Bazley's projection for a perturbed oscillator in three dimensions

(a) A particle in three dimensions has H = −∇² + V with V = V₀ + P, V₀ = r² and P = 4r²/(r² + 2) (ħ²/2m = 1). E₀ is its lowest energy. Bound E₀ from below using only matrix elements of 1/P.
(b) As in (a), with P = 4r²/(r² + 4).

Bounds are rounded outwards (lower ones down, upper ones up). Gaps and percentages come from the rounded numbers as printed.

(a) The ground state has no node, so work among radial states. Here ∇²ψ = ψ″ + 2ψ′/r, with weight r².

With V₀ alone the levels are eₙ = 4n + 3, so E₀ ≥ 3. As P > 0, Cauchy–Schwarz gives P ≥ Σ|φᵢ⟩(M⁻¹)ᵢⱼ⟨φⱼ| over the first few eigenfunctions, with Mᵢⱼ = (φᵢ, φⱼ/P). This leaves all other levels unmoved. Here 1/P = 1/4 + 1/(2r²). In units of ‖φ₀‖², integrals are averages over e^(−r²), with ⟨rⁿ⁺²⟩/⟨rⁿ⟩ = (n + 3)/2.

Start with φ₀ = e^(−r²/2):
  M₀₀ = ⟨1/(2r²) + 1/4⟩ = 1 + 1/4 = 5/4
The lowest level moves to 3 + 4/5 = 19/5, which is under e₁ = 7 and so bounds E₀.

Add φ₁ = (1 − 2r²/3)e^(−r²/2), of energy 7 and squared norm 2/3:
  M₀₁ = ⟨1/(2r²) − 1/12 − r²/6⟩ = 1 − 1/12 − 1/4 = 2/3
  M₁₁ = ⟨1/(2r²) − 5/12 − r²/9 + r⁴/9⟩ = 1 − 5/12 − 1/6 + 5/12 = 5/6
On this span the operator is diag(e) + M⁻¹diag(‖φ‖²) = [[189/43, −32/43], [−48/43, 361/43]]. Its characteristic equation 43E² − 550E + 1551 = 0 has no root below 4.19, which is under e₂ = 11 and so bounds E₀.

Add φ₂ = (1 − 4r²/3 + 4r⁴/15)e^(−r²/2), of energy 11 and squared norm 8/15:
  M₀₂ = ⟨1/(2r²) − 5/12 − r²/5 + r⁴/15⟩ = 1 − 5/12 − 3/10 + 1/4 = 8/15
  M₁₂ = ⟨1/(2r²) − 3/4 + 7r²/90 + r⁴/5 − 2r⁶/45⟩ = 1 − 3/4 + 7/60 + 3/4 − 7/12 = 8/15
  M₂₂ = ⟨1/(2r²) − 13/12 + 22r²/45 + 2r⁴/9 − 32r⁶/225 + 4r⁸/225⟩ = 1 − 13/12 + 11/15 + 5/6 − 28/15 + 21/20 = 2/3
On this span the operator is diag(e) + M⁻¹diag(‖φ‖²) = [[2229/499, −288/499, −128/499], [−432/499, 4481/499, −448/499], [−240/499, −560/499, 6349/499]]. Its characteristic equation 499E³ − 13059E² + 104577E − 248457 = 0 has no root below 4.328, which is under e₃ = 15 and so bounds E₀.

Upper bound. Take ψ = (2 + r²)φ with φ = e^(−r²), where the prefactor cancels the denominator of P. Averaging over the normalized φ², ⟨rⁿ⁺²⟩/⟨rⁿ⟩ = (n + 3)/4, so ⟨r²⟩ = 3/4, ⟨r⁴⟩ = 15/16 and ⟨r⁶⟩ = 105/64. Then
  norm = ⟨r⁴ + 4r² + 4⟩ = 15/16 + 3 + 4 = 127/16
  kinetic = ⟨4r⁶ + 8r⁴ + 4r²⟩ = 105/16 + 15/2 + 3 = 273/16
  potential = ⟨r⁶ + 8r⁴ + 12r²⟩ = 105/64 + 15/2 + 9 = 1161/64
and E₀ ≤ (273/16 + 1161/64)/(127/16) = 2253/508 < 4.436.

So 4.328 ≤ E₀ ≤ 4.436, a gap of 7.8% of the shift that P causes (1.38). Numerically (uncertified) E₀ ≈ 4.3766. On the same scale the lower bounds 3.000, 3.800, 4.190 and 4.328 miss it by 100%, 42%, 14% and 3.5%, and the upper by 4.3%.

(b) With V₀ alone the levels are eₙ = 4n + 3, so E₀ ≥ 3. Here 1/P = 1/4 + 1/r².

Start with φ₀ = e^(−r²/2):
  M₀₀ = ⟨1/r² + 1/4⟩ = 2 + 1/4 = 9/4
The lowest level moves to 3 + 4/9 = 31/9, which is under e₁ = 7 and so bounds E₀.

Add φ₁ = (1 − 2r²/3)e^(−r²/2), of energy 7 and squared norm 2/3:
  M₀₁ = ⟨1/r² − 5/12 − r²/6⟩ = 2 − 5/12 − 1/4 = 4/3
  M₁₁ = ⟨1/r² − 13/12 + r²/9 + r⁴/9⟩ = 2 − 13/12 + 1/6 + 5/12 = 3/2
On this span the operator is diag(e) + M⁻¹diag(‖φ‖²) = [[453/115, −64/115], [−96/115, 913/115]]. Its characteristic equation 115E² − 1366E + 3543 = 0 has no root below 3.826, which is under e₂ = 11 and so bounds E₀.

Add φ₂ = (1 − 4r²/3 + 4r⁴/15)e^(−r²/2), of energy 11 and squared norm 8/15:
  M₀₂ = ⟨1/r² − 13/12 − r²/15 + r⁴/15⟩ = 2 − 13/12 − 1/10 + 1/4 = 16/15
  M₁₂ = ⟨1/r² − 7/4 + 59r²/90 + r⁴/9 − 2r⁶/45⟩ = 2 − 7/4 + 59/60 + 5/12 − 7/12 = 16/15
  M₂₂ = ⟨1/r² − 29/12 + 74r²/45 − 2r⁴/15 − 8r⁶/75 + 4r⁸/225⟩ = 2 − 29/12 + 37/15 − 1/2 − 7/5 + 21/20 = 6/5
On this span the operator is diag(e) + M⁻¹diag(‖φ‖²) = [[7329/1847, −832/1847, −256/1847], [−1248/1847, 15741/1847, −1408/1847], [−480/1847, −1760/1847, 22617/1847]]. Its characteristic equation 1847E³ − 45687E² + 342989E − 751749 = 0 has no root below 3.891, which is under e₃ = 15 and so bounds E₀.

Upper bound. Take ψ = (4 + r²)φ with φ = e^(−4r²/5), where the prefactor cancels the denominator of P. Averaging over the normalized φ², ⟨rⁿ⁺²⟩/⟨rⁿ⟩ = 5(n + 3)/16, so ⟨r²⟩ = 15/16, ⟨r⁴⟩ = 375/256 and ⟨r⁶⟩ = 13125/4096. Then
  norm = ⟨r⁴ + 8r² + 16⟩ = 375/256 + 15/2 + 16 = 6391/256
  kinetic = ⟨64r⁶/25 + 352r⁴/25 + 484r²/25⟩ = 525/64 + 165/8 + 363/20 = 15033/320
  potential = ⟨r⁶ + 12r⁴ + 32r²⟩ = 13125/4096 + 1125/64 + 30 = 208005/4096
and E₀ ≤ (15033/320 + 208005/4096)/(6391/256) < 3.9160.

So 3.8910 ≤ E₀ ≤ 3.9160, a gap of 2.8% of the shift that P causes (0.904). Numerically (uncertified) E₀ ≈ 3.90391. On the same scale the lower bounds 3.0000, 3.4444, 3.8260 and 3.8910 miss it by 100%, 51%, 8.6% and 1.4%, and the upper by 1.3%.